Is there a bond in the 7gφ state of LiH³⁺?

An electron in ℝ³ has H = −½Δ − 3/r_A − 1/r_B in atomic units, with A and B fixed R apart. In ξ = (r_A+r_B)/R and η = (r_B−r_A)/R, the level that becomes 7g in the united atom, 7gφ, has axial angular momentum m = 3, 2 nodes in ξ and one node in η. With its energy E(R), does W = E + 3/R have a well, or dip under its limit at infinite R?

Bounds are rounded outwards (lower ones down, upper ones up), with distances after "good to" rounded up. The percentage and the limit on t come from the printed numbers, and are rounded down.

6fφ and 7gφ never cross, so at large R they end at −1/8 (n = 6 on A) and −9/98 (n = 7 on A), 7gφ with parabolic numbers n₁ = 2, n₂ = 1. There W ≈ −9/98 + 2/R + 7/(2R²) + 343/(3R³) (uncertified), which repels at long range through the charges 1 and 2 of the fragments.

With E = −2p²/R², 2r_Ar_B(H−E) is the sum of X = −∂(ξ²−1)∂ + 9/(ξ²−1) + p²(ξ²−1) − 4Rξ on ξ > 1 and Y = −∂(1−η²)∂ + 9/(1−η²) + p²(1−η²) − 2Rη on |η| < 1. X's third eigenvalue α and Y's second β grow with p and cancel at the level, so 7gφ lies above a trial energy exactly when α + β > 0 there. On Laguerre and Legendre series, X and Y are diagonal plus a sum of squares. Dropping the squares beyond a cut gives exact floors under α and β, and zeroing the coefficients beyond it gives ceilings. At R = 114, cuts at N Laguerre and L Legendre terms give:
N | L | W ≥ | W ≤ | above −9/98?
4 | 11 | −0.1263 | −0.0614 | undecided
4 | 13 | −0.0950 | −0.0679 | undecided
4 | 15 | −0.0875 | −0.0717 | yes
4 | 17 | −0.0788 | −0.0733 | yes
4 | 19 | −0.0747 | −0.0738 | yes
4 | 21 | −0.0742 | −0.0739 | yes

By the virial theorem the product RE falls as R grows, with slope −⟨−½Δ⟩. So a floor under E at R keeps W ≥ −9/98 inwards as far as (RE + 3)/(−9/98). From R = 200:
E(200) ≥ −0.0968, so RW ≥ 200×(−0.0968) + 3 = −16.36, good to 179.
E(179) ≥ −0.0973, so RW ≥ 179×(−0.0973) + 3 = −14.4167, good to 157.
E(157) ≥ −0.0981, so RW ≥ 157×(−0.0981) + 3 = −12.4017, good to 136.
E(136) ≥ −0.099, so RW ≥ 136×(−0.099) + 3 = −10.464, good to 114.
E(114) ≥ −0.101, so RW ≥ 114×(−0.101) + 3 = −8.514, good to 93.
E(93) ≥ −0.103, so RW ≥ 93×(−0.103) + 3 = −6.579, good to 72.
E(72) ≥ −0.105, so RW ≥ 72×(−0.105) + 3 = −4.56, good to 50.
E(50) ≥ −0.11, so RW ≥ 50×(−0.11) + 3 = −2.5, good to 28.
E(28) ≥ −0.122, so RW ≥ 28×(−0.122) + 3 = −0.416, good to 5.
E(5) ≥ −0.159, so RW ≥ 5×(−0.159) + 3 = 2.205, which isn't negative.
These 10 steps (0.1 s) prove W ≥ −9/98 for all R ≤ 200. They exclude neither a well above −9/98 nor one beyond 200. The 2/R alone would allow steps of 2/(9/98) ≈ 21.8; the first is 21, and the shortest but the last 21.

At R = 114, E ≤ −0.10027 lies at least 0.00843 under −9/98, which is at least 32% of the repulsion 3/114. Multiplying both charges by t and dividing R by t multiplies E by t² and the repulsion by t³, so 7gφ would dip under its limit for t < 0.32.